Two electrons in an elliptic quantum dot

Two electrons in a trap with frequencies 1 and 1.5 have the relative Hamiltonian H = p² + ¼[x² + 2.25y²] + λ/r on ℝ², in oscillator units, with λ = 20. E₁ ≤ E₂ ≤ … are its triplet levels that are odd in x and even in y.

Bounds, including ρ, are rounded outwards (lower ones down, upper ones up). Gaps come from the printed numbers.

At λ = 0, the levels (i + ½) + 1.5(j + ½), with i odd and j even, begin with 2.25 at (1, 0), 4.25 at (3, 0), 5.25 at (1, 2), 6.25 at (5, 0), 7.25 at (3, 2), 8.25 at (1, 4), 8.25 at (7, 0), 9.25 at (5, 2), 10.25 at (3, 4), 10.25 at (9, 0), 11.25 at (1, 6), 11.25 at (7, 2) and 12.25 at (5, 4). The tangent 20/r ≥ 30/3.5 − 10r²/3.5³ takes 0.9329 off each squared trap frequency, leaving modes 0.2590 and 1.1476. So E₁ ≥ 9.533 from 8.5714 + 1.5 × 0.2590 + 0.5 × 1.1476 and E₂ ≥ 10.051 from 8.5714 + 3.5 × 0.2590 + 0.5 × 1.1476.

Trial functions are rᵏ cos lθ exp(−0.3r²), with θ the angle from the x axis and |l| ≤ k ≤ D. H sends rᵏ to (l² − k²)rᵏ⁻² + λrᵏ⁻¹ + (1.2k + 1.2)rᵏ + (0.2025 − 0.3125 cos²θ)rᵏ⁺², and between l = 1, 3 and 5, cos²θ has diagonal 3/4, 1/2, 1/2 and couplings 1/4 and 1/4.

Levels rise with λ, and if Eₙ₊₁ ≥ ρ, a state with mean η < ρ and variance σ² proves Eₙ ≥ η − σ²/(ρ − η). So start from E₁₃ ≥ 12.25, and raise λ while the Ritz value of E₁₂ (D = 28) stays under that.
λ | Ritz values just below η | η − σ²/(ρ − η) | from here on
2.5 | 10.11, 11.07, 11.22, 12.03 | 12.16803 − (4.12×10⁻¹³)/(12.25 − 12.16803) | E₁₂ ≥ 12.168
2.5 | 9.31, 10.11, 11.07, 11.22 | 12.0301 − (3.7×10⁻¹²)/(12.168 − 12.0301) | E₁₁ ≥ 12.03
4.5 | 9.95, 10.09, 10.78, 11.71 | 11.9526 − (1.1×10⁻¹²)/(12.03 − 11.9526) | E₁₀ ≥ 11.952
5 | 9.12, 10.13, 10.28, 10.95 | 11.8702 − (1.6×10⁻¹³)/(11.952 − 11.8702) | E₉ ≥ 11.87
7.5 | 9.32, 9.99, 11.01, 11.16 | 11.7742 − (5.6×10⁻¹⁴)/(11.87 − 11.7742) | E₈ ≥ 11.774
9 | 8.94, 9.86, 10.50, 11.52 | 11.6512 − (9.8×10⁻¹⁴)/(11.774 − 11.6512) | E₇ ≥ 11.651
9 | 8.17, 8.94, 9.86, 10.50 | 11.5203 − (2.4×10⁻¹⁴)/(11.651 − 11.5203) | E₆ ≥ 11.52
12 | 7.66, 9.25, 9.97, 10.87 | 11.4754 − (4.3×10⁻¹⁶)/(11.52 − 11.4754) | E₅ ≥ 11.475
13.5 | 8.17, 9.75, 10.46 | 11.3549 − (6.0×10⁻¹⁵)/(11.475 − 11.3549) | E₄ ≥ 11.354
16 | 8.98, 10.57 | 11.2527 − (2.0×10⁻¹⁷)/(11.354 − 11.2527) | E₃ ≥ 11.252
18 | 9.60 | 11.1912 − (3.3×10⁻¹⁶)/(11.252 − 11.1912) | E₂ ≥ 11.191

At λ = 20, take ρ = 11.191. The same inequality, Temple's, now bounds E₁ from the unrounded η and σ². E₁'s gap is relative to its Coulomb shift 7.94.
D | functions | E₁ | σ² for E₁ | gap | time
4 | 6 | [7.60, 10.47] | 2.1 | 36% | 6 ms
6 | 12 | [9.97, 10.22] | 0.23 | 3.1% | 9 ms
8 | 20 | [10.181, 10.196] | 0.015 | 0.19% | 10 ms
12 | 42 | [10.194243, 10.194265] | 2.1×10⁻⁵ | 0.00028% | 20 ms
16 | 72 | [10.194263134, 10.194263155] | 2.0×10⁻⁸ | 2.6×10⁻⁷% | 40 ms
Neither 4.25 nor 10.051 could have served as Temple's ρ for E₁. E₁'s trial state has weights 0.7708, 0.2046, 0.0230, 0.0015 in l = 1, 3, 5, 7, and under 0.0001 in each other l.